Lower bounds from spin-reflection positivity for an open sawtooth chain of 7 triangles in the attractive Hubbard model

The 15 sites have one orbital each, and the 21 bonds are 1–2–…–8, 1–9, 2–9, 2–10, 3–10, 3–11, 4–11, 4–12, 5–12, 5–13, 6–13, 6–14, 7–14, 7–15 and 8–15. The Hamiltonian is H = −t Σ hᵢⱼ + U Σ nᵢ↑nᵢ↓, where hᵢⱼ = Σσ (c†ᵢσ cⱼσ + h.c.) hops along a bond. Here t = 1 and U = −3, so energies are in units of t.

E(N) is the lowest energy of this finite lattice model with N electrons. We certify E(6) and its even neighbours.

Bounds are rounded outwards (lower ones down, upper ones up), unless marked ≈. Differences and percentages come from the printed numbers, and errors marked < are rounded up.

Every multiplet of 6 electrons has a state with three of each spin. Its amplitudes form a 455×455 matrix W, indexed by the up and down occupations a and b. H acts as L(W) = TW + WT + D∘W, where T is the one-body operator for three spinless fermions, ∘ multiplies entries and D(a, b) = −3a·b. So D is minus a Gram matrix.

Replacing a Hermitian W by |W| can't raise that term and changes no other, so some lowest state has W₀ ⪰ 0 (Lieb). If W ≻ 0 and L(W) ⪰ eW, then E(6) tr(W₀W) = tr(W₀L(W)) ≥ e tr(W₀W). This matrix form of Barta's bound needs only 455×455 factorizations for 207,025 amplitudes. The one-electron levels are −3.112, −2.755, −2.218, −1.578, −0.941, −0.421, −0.102, 1 (twice), 1.249, 1.293, 1.382, 1.535, 1.741 and 1.926. W = 1 has L(W) = 2T − 9, so the lowest three give e ≈ 2×(−8.085) − 9 = −25.170. The best determinant found gives −18.41564 and a converged Lanczos vector −19.16004. Errors below are measured from the latter, as shares of the correlation energy between the two, 0.74440.

The matrix exp(−βT) is a number-projected BCS state, and multiplying its entries by exp(−gD), a Gutzwiller factor, keeps it positive. With tr W² = 1 and δ = 10⁻⁷ added to the diagonal, the largest e and the Rayleigh quotient bracket E(6) (a dash is below −100):

β | g = 0 | g = 0.05 | g = 0.1 | g = 0.2 | g = 0.3
0.3 | [−20.9, −15.8] | [−21.2, −15.3] | [−21.5, −14.7] | [−22.2, −13.5] | [−22.7, −12.5]
0.5 | [−24.1, −17.6] | [−20.09, −17.4] | [−20.4, −16.9] | [−21.1, −15.8] | [−21.7, −14.5]
0.7 | [−63, −18.21] | [−25.1, −18.26] | [−19.85, −18.1] | [−20.4, −17.2] | [−21.1, −16.0]
1.5 | [–, −18.37] | [−53, −18.75] | [−26.3, −18.97] | [−20.06, −18.84] | [−20.3, −17.9]
3 | [–, −18.30] | [−61, −18.70] | [−52, −18.96] | [−43, −18.96] | [−42, −18.25]
10 | [–, −18.25] | [–, −18.65] | [–, −18.91] | [–, −18.92] | [–, −18.25]

The best lower bound here, at β = 0.7 and g = 0.1, errs by 93%, and the best upper bound, at β = 1.5 and g = 0.1, by 26%. The latter state's own lower bound is worse than that of W = 1. Lanczos vectors grown from W = 1 needn't be positive, so δ is tuned for their lower bounds.

steps | least eigenvalue of W | δ | E(6) ≥ | error | E(6) ≤ | error
4 | −0.02 | 0.03 | −20.43 | 171% | −17.425 | 233%
8 | −0.01 | 0.1 | −21.03 | 251% | −19.020 | 19%
12 | −0.001 | 0.03 | −21.53 | 318% | −19.149 | 1.5%
16 | −4×10⁻⁴ | 0.003 | −20.01 | 114% | −19.15950 | 0.073%
24 | −5×10⁻⁶ | 10⁻⁴ | −19.198 | 5.1% | −19.16004 | <0.002%

After 68 Lanczos steps, W's eigenvalues begin 0.911, 0.206, 0.150, 0.132 and 0.119, and four of the 455 are below 10⁻⁷. With δ = 10⁻⁹ it proves −19.16006 ≤ E(6) ≤ −19.16004, in 1.4 s. Other sectors go the same way.

N | size of W | free electrons | E(N) ≥ | E(N) ≤ | E(N) − E(N − 2)
2 | 15 | −6.224 | −6.8652 | −6.8651 | –
4 | 105 | −11.734 | −13.3586 | −13.3585 | [−6.4935, −6.4933]
6 | 455 | −16.170 | −19.1601 | −19.1600 | [−5.8016, −5.8014]
8 | 1365 | −19.326 | −24.0444 | −24.0443 | [−4.8844, −4.8842]

So at N = 6 the next pair costs 0.9170 to 0.9174 more than the last, against 1.280 for free electrons.